Casimir bounds for Cu₃Ni as a triangle with a dangling site

Sites 1, 2, 4 are Cu²⁺ (s = 1/2); site 3 is Ni²⁺ (s = 1). H = Σ J Sᵢ·Sⱼ over 4 bonds (model values, cm⁻¹):
J = 60 on 3–4
J = 40 on 1–2, 1–3, 2–3
Bound E₀, the lowest of its 24 energies, by splitting H into solvable pieces.

Bounds are rounded outwards (lower ones down, upper ones up). Gaps, the slack and its shares come from the printed numbers.

If H is a sum of pieces, E₀ is at least the sum of their lowest eigenvalues. S(A) sums the spins on the sites A, so S(A)² = Σ s(s+1) + 2Σ Sᵢ·Sⱼ. Two such spins of sizes a and b, coupled to c (written a ⊗ b → c), have S(A)·S(B) = [c(c+1) − a(a+1) − b(b+1)]/2. Images are under (1 2).

Minimizing each bond, E₀ ≥ −40×(1/2)×(1/2 + 1) − 2×40×(1/2)×(1 + 1) − 60×(1/2)×(1 + 1) = −170. That would need S₁·S(2,3) = −0.75 − 1 = −1.75, below its minimum −1.25.

A star is a site with some of its neighbours. A linear program shares the couplings among stars:
  20 S₃·S(1,2,4) ≥ −20×1×(3/2 + 1) = −50
  20 S₁·S(2,3) ≥ −20×(1/2)×(3/2 + 1) = −25; likewise S₂·S(1,3)
  40 S₃·S₄ ≥ −40×(1/2)×(1 + 1) = −40
Pairs in several pieces get their full J: 2×20 = 40 on 1–2, 1–3; 40 + 20 = 60 on 3–4 (and pairs equivalent by symmetry). So E₀ ≥ −50 − 2×25 − 40 = −140. No weights do better: ⟨Sᵢ·Sⱼ⟩ = −0.5 on 1–2; −0.75 on 1–3, 2–3; −1 on 3–4 obeys all such inequalities at this energy. But it makes S(1,2,3)² = 3.5 + 2×(−0.5 − 2×0.75) = −0.5, below its minimum 0.

Adding triangles:
  20 S(1,2,3)² ≥ 0
  60 S₃·S₄ ≥ −60×(1/2)×(1 + 1) = −60
Subtract the squares' s(s+1) terms, 40×0.75 + 20×2 = 70. So E₀ ≥ −60 − 70 = −130.

S(A)², S(B)² and S(A)·S(B) commute, so mixed pieces are solvable too, bonded or not:
  20 S(1,2,3,4)² ≥ 20×(1/2)×(3/2) = 15
  −40 S₁·S₄ ≥ −40×(1/2)×(1/2) = −10; likewise S₂·S₄
  20 S₃·S₄ ≥ −20×(1/2)×(1 + 1) = −20
Pairs in several pieces get their full J: 40 − 40 = 0 on 1–4; 40 + 20 = 60 on 3–4 (and pairs equivalent by symmetry). Subtract the squares' s(s+1) terms, 60×0.75 + 20×2 = 85. So E₀ ≥ 15 − 2×10 − 20 − 85 = −110.

Any state's mean energy bounds E₀ from above. A collinear state with 3 down frustrates 1–2 and gives −30 − 2×20 + 10 = −60. In a coupled state Sᵢ acts as gᵢS(A) (projection theorem), with g = 1 at first. Joining A to B adds the energy K times the product S(A)·S(B), where K = Σ J gᵢgⱼ over the bonds between them:
  Align S(1,2,4) to 3/2: g = 1/3, inner bonds 40×0.25 = 10.
  S(1,2,4) with S₃, 3/2 ⊗ 1 → 1/2: product (0.75 − 3.75 − 2)/2 = −2.5, K = 2×40×(1/3) + 60×(1/3) = 140/3, energy −350/3.
So E₀ ≤ 10 − 350/3 = −320/3, with S = 1/2.

method | certified E₀ | relative gap to −107.72
4 bonds | ≥ −170.00 | 58%
+ 6 stars | ≥ −140.00 | 30%
+ 1 triangle | ≥ −130.00 | 21%
4 pieces as above | ≥ −110.00 | 2.1%
SDP, ⟨O†O⟩ ≥ 0 for O linear in the spins (4 moments, <0.1 s) | ≥ −143.49 | 33%
SDP, O quadratic (8 moments, <0.1 s) | ≥ −108.08 | 0.33%
collinear | ≤ −60.00 | 44%
coupled | ≤ −106.66 | 0.98%
diagonalization (blocks ≤ 3, <0.1 s) | −107.73 to −107.72 | 0

Uncertified ⟨Sᵢ·Sⱼ⟩, averaged over images, in the ground state (coupled state in brackets): 0.250 (0.250) on 1–2, −0.779 (−0.833) on 1–3, −0.923 (−0.833) on 3–4. The last split's slack, −107.72 + 110 = 2.28, divides among its pieces by how far their means in that state (from unrounded correlations) exceed their minima:
piece | mean | minimum | share with images
20 S₃·S₄ | −18.46 | −20 | 68%
−40 S₁·S₄ | −9.63 | −10 | 32%
20 S(1,2,3,4)² | 15 | 15 | 0%

Diagonalization finds S = 1/2 for the ground state. It puts other total spins, led by 3/2, above −40.01, so at least 67.71 cm⁻¹ higher.